Temple and Schur bounds for Cr₂Cu₂Ni as a 5-site fragment of the triangular lattice

Site 1 is Ni²⁺ (s = 1); sites 2, 5 are Cr³⁺ (s = 3/2); sites 3, 4 are Cu²⁺ (s = 1/2). H = Σ J Sᵢ·Sⱼ over 5 bonds (model values, cm⁻¹):
J = 40 on 1–4
J = 35 on 1–3
J = 20 on 3–4
J = −10 on 2–3, 4–5
Bound E(S), the lowest energy of total spin S, and find the ground state's spin.

Bounds are rounded outwards (lower ones down, upper ones up), and the squared elements w and the terms of Schur's sum are rounded up. Errors and differences come from the printed numbers.

With S(…) summing spins, H is H₀ = 20 S₃·S₄ + 35 S₁·S(3,4) plus V = 5 S₁·S₄ − 10 S₂·S₃ − 10 S₄·S₅. If S(3,4), S(1,3,4) and S(1,3,4,5) have spins a, b and c, H₀ has Kambe's levels ε = −7.5 a(a+1) + 17.5 b(b+1) − 50. Piece by piece,
  5 S₁·S₄ ≥ −5×(1/2)×(1 + 1) = −5
  −10 S₂·S₃ ≥ −10×(3/2)×(1/2) = −7.5
  −10 S₄·S₅ ≥ −10×(1/2)×(3/2) = −7.5
So V ≥ −5 − 7.5 − 7.5 = −20.

By Weyl, a sector's nth level is at least its nth ε − 20; ρ is this bound for n = 2. Its first Kambe state has ⟨H⟩ = η ≥ E, where each bond of V adds J × projection factors × the dot product of the groups it joins. V's squared elements w to other states follow from 6j symbols, and only nonzero ones are listed. Temple gives E ≥ η − Σw/(ρ − η) if η < ρ. The Schur complement gives E ≥ L if L < ρ and Σ w/(ε − 20 − L) ≤ η − L.

S = 0, 4 multiplets: (a, b, c) = (1, 0, 3/2) at ε = −65, (1, 1, 3/2) at −30, (0, 1, 3/2) at −15, (1, 2, 3/2) at 40.
  η = −65 + 5×(1/2)×(−2) + 0 + 0 = −70, and ρ = −50.
  To (0, 1, 3/2) at −15: w = (−10 − 10)²×5/16 = 125
  Temple: E ≥ −70 − 125/20 ≥ −76.25.
  Schur: L = −73.27 works, as 125/38.27 ≤ 3.267 ≤ 3.27.

S = 1, 10 multiplets: (a, b, c) = (1, 0, 3/2) at ε = −65, (1, 1, 1/2) at −30, (1, 1, 3/2) at −30, (1, 1, 5/2) at −30, …
  η = −65 + 5×(1/2)×(−2) + 0 + 0 = −70, and ρ = −50.
  To (1, 1, 1/2) at −30: w = 10²×5/36 < 13.889
  To (1, 1, 3/2) at −30: w = (−11×10 + 15×10)²×1/360 < 4.4445
  To (1, 1, 5/2) at −30: w = 10²×3/20 = 15
  To (0, 1, 1/2) at −15: w = 10²×5/72 < 6.9445
  To (0, 1, 3/2) at −15: w = (−11×10 − 15×10)²×1/720 < 93.889
  To (0, 1, 5/2) at −15: w = 10²×3/40 = 7.5
  Temple: E ≥ −70 − 141.667/20 ≥ −77.09.
  Schur: L = −74.15 works, as 13.889/24.15 + 4.4445/24.15 + 15/24.15 + 6.9445/39.15 + 93.889/39.15 + 7.5/39.15 ≤ 0.5752 + 0.1841 + 0.6212 + 0.1774 + 2.3982 + 0.1916 = 4.1477 ≤ 4.15.

S = 2, 11 multiplets: (a, b, c) = (1, 0, 3/2) at ε = −65, (1, 1, 1/2) at −30, (1, 1, 3/2) at −30, (1, 1, 5/2) at −30, …
  η = −65 + 5×(1/2)×(−2) + 0 + 0 = −70, and ρ = −50.
  To (1, 1, 1/2) at −30: w = 10²×1/4 = 25
  To (1, 1, 3/2) at −30: w = (−10 + 5×10)²×1/40 = 40
  To (1, 1, 5/2) at −30: w = 10²×7/20 = 35
  To (0, 1, 1/2) at −15: w = 10²×1/8 = 12.5
  To (0, 1, 3/2) at −15: w = (−10 − 5×10)²×1/80 = 45
  To (0, 1, 5/2) at −15: w = 10²×7/40 = 17.5
  Temple: E ≥ −70 − 175/20 ≥ −78.75.
  Schur: L = −75.73 works, as 25/25.73 + 40/25.73 + 35/25.73 + 12.5/40.73 + 45/40.73 + 17.5/40.73 ≤ 0.972 + 1.555 + 1.361 + 0.307 + 1.105 + 0.43 = 5.73 ≤ 5.73.

S = 3, 8 multiplets: (a, b, c) = (1, 0, 3/2) at ε = −65, (1, 1, 3/2) at −30, (1, 1, 5/2) at −30, (0, 1, 3/2) at −15, …
  η = −65 + 5×(1/2)×(−2) + 0 + 0 = −70, and ρ = −50.
  To (1, 1, 3/2) at −30: w = (−3×10 − 5×10)²×1/40 = 160
  To (1, 1, 5/2) at −30: w = 10²×2/5 = 40
  To (0, 1, 3/2) at −15: w = (−3×10 + 5×10)²×1/80 = 5
  To (0, 1, 5/2) at −15: w = 10²×1/5 = 20
  Temple: E ≥ −70 − 225/20 ≥ −81.25.
  Schur: L = −77.79 works, as 160/27.79 + 40/27.79 + 5/42.79 + 20/42.79 ≤ 5.758 + 1.44 + 0.117 + 0.468 = 7.783 ≤ 7.79.

Diagonalization certifies −72.255 ≤ E(0) ≤ −72.254. Errors from that upper end, relative to η − E ≈ −70 + 72.254 = 2.254, with Schur and Ritz keeping the lowest Kambe states exactly:
  Weyl: ≥ −85 (565%)
  Temple: ≥ −76.25 (177%)
  1 state: ≥ −73.27 (45%), ≤ −70 (100%)
  2 states: ≥ −73.29 (46%), ≤ −70.00 (100%)
  3 states: ≥ −72.280 (1.2%), ≤ −72.196 (2.6%)
Schur's bound holds at every size, but need not rise with it.
Second-order perturbation theory, −70 − 125/50 ≈ −72.50, is too low by 11% of η − E.

For other spins Weyl gives E(4) ≥ −50 from (1, 1, 5/2), E(5) ≥ 20 from (1, 2, 7/2). That leaves S = 0, 1, 2 and 3 open. With every sector diagonalized, E(3) ≤ −74.713 and any other spin has E ≥ −73.564, so 3 is lowest, by at least 1.149 cm⁻¹.